Ground state of 7 particles with the Coulomb repulsion 1/r on a ring torus

7 identical classical particles lie on the torus (ρ − 2)² + z² = 1 (ρ is the distance from the z axis). Each of the 21 pairs adds v = 1/r, with r the straight-line distance. Enclose the lowest energy E₀ over all configurations.

Bounds are rounded outwards (lower ones down, upper ones up). Gaps come from the printed bounds.

The tangent in r² at r = 4.58 gives v ≥ 0.32751 − 0.0052045r² (rounded outwards). All points lie in a ball of squared radius 9, so Σ_pairs r² ≤ 441, and E₀ ≥ 4.582. A regular 7-gon at ρ = 3 has the distances 2.603, 4.691, 5.85. Unrounded, they give v = 0.384127, 0.213175, 0.170953, so E₀ ≤ 5.37779.

The best of 600 numerical descents (point group D7h), with its particles grouped by place on the meridian, and with distances and energies from the unrounded positions:
particles | ρ | z | azimuths φ (°) | nearest r | Σv within
7 | 3 | 0 | 0 51 103 154 206 257 309 | 2.603 | 5.377785
The total, verified and rounded up, gives E₀ ≤ 5.37779.

Let K(x, x′) = Σ_m K_m(s, s′) cos m(φ − φ′), s being the place on the meridian. If each K_m is a positive semidefinite form in a few functions of s, then Σ_ij K, with i = j included, is a sum of squares. Subtracting it and sharing the one-body terms among the pairs gives E₀ ≥ 21 min [v − 2K(x, x′) + W(x) + W(x′)] with W = −K(x, x)/6. With functions adapted to the trial configuration above, a semidefinite program picks K at sampled positions, and the minimum is then bounded rigorously on small cells that cover all positions. Its dual, the relaxed optimum, is a pair distribution that no configuration need have. The table gives its (uncertified) particle count and mean z. Gaps are relative to 7a|v′(a)| = 2.69, with a = 2.60 the median nearest distance.
functions for m = 0, 1, … | relaxed optimum | lower bound | gap | seconds
2 1 1 | 7 at ≈0 | 5.047 | 12% | 4.3
4 1 1 1 | 7 at ≈0 | 5.261 | 4.3% | 5.6
6 3 2 2 1 | 7 at ≈0 | 5.3508 | 1.0% | 8.2
6 5 4 3 2 2 1 1 | 7 at ≈0 | 5.37754 | 0.0093% | 11

A harmonic costs nothing on a thin ring where its own sum vanishes. On the trial's largest row, the unrounded angles give Σ_ij cos m(φ − φ′) = 0, 0, 0, 0, 0, 0, 49 for m = 1 to 7. Most of the best kernel's gap of 0.00025 is lost in passing from sampled positions to whole cells.

In all, 5.37754 ≤ E₀ ≤ 5.37779, a gap of 0.0093% against the tangent's 30%.